Sums of squares for a spin-½ chain with XXZ, ZXX, XYY, YYX and XX terms

Each site n ∈ ℤ has a spin ½, with Pauli matrices Xₙ, Yₙ, Zₙ, and

H = Σₙ [−XₙXₙ₊₁Zₙ₊₂ − ZₙXₙ₊₁Xₙ₊₂ + 0.5 (XₙYₙ₊₁Yₙ₊₂ + YₙYₙ₊₁Xₙ₊₂) − XₙXₙ₊₁].

Bound the ground-state energy per site, e, by writing H as a constant plus squares.

Bounds are rounded outwards (lower ones down, upper ones up). Gaps come from the printed numbers.

Term by term, e ≥ −4. Anticommuting terms do better, with a term shared among its translates where that helps: (−0.5X₁X₂Z₃ − 0.5X₂X₃Z₄ + 0.5X₃Y₄Y₅ − X₃X₄)² = 1.75, (−(1/3)Z₁X₂X₃ − (1/3)Z₂X₃X₄ − (1/3)Z₃X₄X₅)² = 1/3 and ((1/6)Y₁Y₂X₃ + (1/6)Y₂Y₃X₄ + (1/6)Y₃Y₄X₅)² = 1/12, so e ≥ −√1.75 − √(1/3) − √(1/12) ≥ −2.189.

A square A†A has a nonnegative mean, and a Pauli string's lies in [−1, 1]. Write ≃ for equality once summed over translates.
A = 2 − X₃X₄ − X₁X₂Z₃ − X₂X₃Z₄ + X₃Y₄Y₅ has A†A = 8 − 4X₃X₄ − 4X₁X₂Z₃ − 4X₂X₃Z₄ + 4X₃Y₄Y₅ ≃ 8 − 4X₁X₂ − 8X₁X₂Z₃ + 4X₁Y₂Y₃.
B = 2 − X₂X₃ + Y₁Y₂X₃ − Z₂X₃X₄ − Z₃X₄X₅ has B†B = 8 − 4X₂X₃ + 4Y₁Y₂X₃ − 4Z₂X₃X₄ − 4Z₃X₄X₅ ≃ 8 − 4X₁X₂ + 4Y₁Y₂X₃ − 8Z₁X₂X₃.
The summand of H is then ≃ 0.125 A†A + 0.125 B†B − 2, so e ≥ −2.

Matrix-product states of bond dimension χ give e ≤ −1.816 (χ = 2), −1.8384 (χ = 4) and −1.8394 (χ = 8 to 32). From its unrounded means, the best has ⟨A†A⟩ = 0.64 and ⟨B†B⟩ = 0.64. With their weights these contribute 0.080 + 0.080 = 0.160, which up to rounding is its excess over −2. The best product state found has −1.5162, which puts the correlation energy at about 0.3232. Gaps to −1.8394 below are fractions of that.

A semidefinite program finds the best squares built from all strings, of limited length, in a window of sites, with leftover terms of H bounded by their size:

most factors | most sites spanned | window | strings | e ≥ | gap | time
1 | 1 | 4 | 13 | −4 | 669% | 0.01 s
1 | 1 | 12 | 37 | −4 | 669% | 0.02 s
2 | 2 | 4 | 40 | −2.034 | 60% | 0.03 s
2 | 2 | 10 | 112 | −1.992 | 47% | 0.3 s
2 | 3 | 6 | 100 | −1.878 | 12% | 0.2 s
3 | 3 | 4 | 112 | −1.939 | 31% | 0.1 s
3 | 3 | 6 | 208 | −1.8476 | 2.5% | 3 s
2 | 3 | 10 | 184 | −1.866 | 8.2% | 3 s

So −1.8476 ≤ e ≤ −1.8394. The lower bound comes from the row (3, 3, 6), by a separate certificate that is not printed. The row (2, 3, 6) falls from −1.878 to −1.908 when the squares may not use Xₙ anywhere, −1.892 without Yₙ, −1.888 without ZₙXₙ₊₁, −1.888 without XₙZₙ₊₁, −1.886 without YₙZₙ₊₁, −1.886 without ZₙYₙ₊₁, −1.886 without Zₙ and −1.882 without XₙXₙ₊₁. Other strings, which it uses no more than these, were not tested.

uncertified mean | best row's optimum | trial state
XₙXₙ₊₁Zₙ₊₂ | 0.448 | 0.439
ZₙXₙ₊₁Xₙ₊₂ | 0.448 | 0.439
XₙYₙ₊₁Yₙ₊₂ | −0.335 | −0.328
YₙYₙ₊₁Xₙ₊₂ | −0.335 | −0.328
XₙXₙ₊₁ | 0.616 | 0.632